Bounds on the charge gap of an acyclic C₁₃H₁₅ non-Kekulé triradical in the Hubbard model

The molecule is C₁₃H₁₅, with the SMILES [CH2]C(=C)C=CC(=C)C([CH2])=CC([CH2])=C. Its 13 carbons, numbered in that order, have one π orbital each, and the 12 bonds are 1–2–3, 4–5–6–7, 8–9, 10–11–12, 2–4, 6–8, 8–10 and 11–13. The Hamiltonian is H = −t Σ hᵢⱼ + U Σ nᵢ↑nᵢ↓, where hᵢⱼ = Σσ (c†ᵢσ cⱼσ + h.c.) hops along a bond. Here t = 1 and U = 3, so energies are in units of t.

E(N) is the lowest energy of this finite lattice model with N π electrons and any spin. We bound Δ = E(14) + E(12) − 2E(13), the model's ionization energy less its electron affinity.

Bounds are rounded outwards (lower ones down, upper ones up). Differences and percentages come from the printed numbers.

The Hückel levels are ±2.1716, ±1.8663, ±1.6011, ±1, ±0.4873 and 0 (three times), so 13 free electrons leave an open shell, with three in the three orbitals at 0. The graph is bipartite, so particle–hole symmetry gives E(14) = E(12) + 3.

energy | N = 12 | N = 13 | N = 14 | second difference
free electrons | −14.2526 | −14.2526 | −14.2526 | 0.0000
least interaction energy | 0 | 0 | 3 | 3
best determinant found (upper bounds) | −7.671 | −6.925 | −4.671 | 1.508
matrix-product state (upper bounds) | −8.707 | −7.863 | −5.707 | 1.312

To prove Δ > 0, lower bounds on E(12) and E(14) must add up to more than 2×(−7.863) = −15.726. For each N we minimize ⟨H⟩ over moments for which ⟨A†B⟩ is a positive semidefinite matrix and ⟨A†(Σnᵢ − N)⟩ = 0, averaging over the four permutations of the atoms that preserve H, and verify the dual solution in interval arithmetic. For N = 13 every multiplet has a member with total Sᶻ = ½, so that is fixed too. Rung 0 draws A and B from 1, cᵢσ, nᵢ, nᵢ↑nᵢ↓, cᵢ↑cᵢ↓ and the spins Sᵢ, and each later rung adds a family, all together with adjoints, spin-rotated images and i ↔ j.

rung | added | most moments | seconds | E(12) ≥ | E(13) ≥ | E(14) ≥ | Δ ≥ | Δ ≤
0 | – | 476 | 0.7 | −14.253 | −14.253 | −11.253 | −9.780 | 14.092
1 | nᵢ↓cᵢ↑ on the 13 atoms | 645 | 1 | −10.039 | −8.893 | −7.039 | −1.352 | 3.372
2 | Sᶻᵢcⱼ↑ + S⁻ᵢcⱼ↓ on the 12 bonds | 1212 | 4.9 | −9.384 | −8.267 | −6.384 | −0.042 | 2.120
3 | Sᶻᵢcₖ↑ + S⁻ᵢcₖ↓ on the 15 pairs i, k two bonds apart | 2356 | 24 | −9.110 | −8.035 | −6.110 | 0.506 | 1.656
4 | nᵢcⱼ↑ on the 12 bonds | 3534 | 87 | −9.065 | −8.022 | −6.065 | 0.596 | 1.630
5 | c†ᵢσ cⱼσ′ and cᵢσ cⱼσ′ on the 12 bonds | 4186 | 100 | −9.062 | −8.019 | −6.062 | 0.602 | 1.624

Rung 3 is the first to prove Δ > 0. By the last, 13 electrons are favoured over both 12 and 14 for every chemical potential between −7.863 + 9.062 = 1.199 and −6.062 + 7.863 = 1.801. The last brackets on the three energies are 0.355, 0.156 and 0.355 wide, which makes that on Δ 1.022 wide, or 78% of the trial states' |Δ|.

Rung 3 gives these bounds when it is told less about the sector.

rung 3 with | E(12) ≥ | E(13) ≥ | E(14) ≥ | Δ ≥ | Δ ≤
no condition on Sᶻ | −9.110 | −8.037 | −6.110 | 0.506 | 1.660
only ⟨Σnᵢ⟩ = N | −9.111 | −8.037 | −6.111 | 0.504 | 1.660

These are some of the last rung's uncertified moments, with the symmetry-averaged trial states' in brackets.

moment | N = 12 | N = 13 | N = 14
⟨n₁⟩ | 0.930 (0.998) | 1.000 (1.000) | 1.070 (1.002)
⟨n₂⟩ | 0.928 (0.998) | 1.000 (1.000) | 1.072 (1.002)
⟨n₄⟩ | 0.925 (0.990) | 1.000 (1.000) | 1.075 (1.010)
⟨n₅⟩ | 0.924 (0.992) | 1.000 (1.000) | 1.076 (1.008)
⟨n₆⟩ | 0.928 (0.971) | 1.000 (1.000) | 1.072 (1.029)
⟨n₇⟩ | 0.922 (0.959) | 1.000 (1.000) | 1.078 (1.042)
⟨n₈⟩ | 0.912 (0.853) | 1.000 (1.000) | 1.088 (1.147)
Σ⟨nᵢ↑nᵢ↓⟩ | 1.091 (1.218) | 1.422 (1.457) | 2.091 (2.218)

For other values of U rung 3 gives:

U | E(12) | E(13) | E(14) | Δ ≥ | trial Δ | Δ ≤
1 | [−12.025, −11.890] | [−11.698, −11.640] | [−11.025, −10.890] | 0.230 | 0.500 | 0.616
2 | [−10.352, −10.018] | [−9.647, −9.525] | [−8.352, −8.018] | 0.346 | 1.014 | 1.258
4 | [−8.173, −7.642] | [−6.781, −6.584] | [−4.173, −3.642] | 0.822 | 1.884 | 2.278
8 | [−6.061, −5.315] | [−3.953, −3.789] | [1.939, 2.677] | 3.456 | 4.940 | 5.268
16 | [−4.569, −3.804] | [−2.053, −1.977] | [11.431, 12.192] | 10.816 | 12.342 | 12.494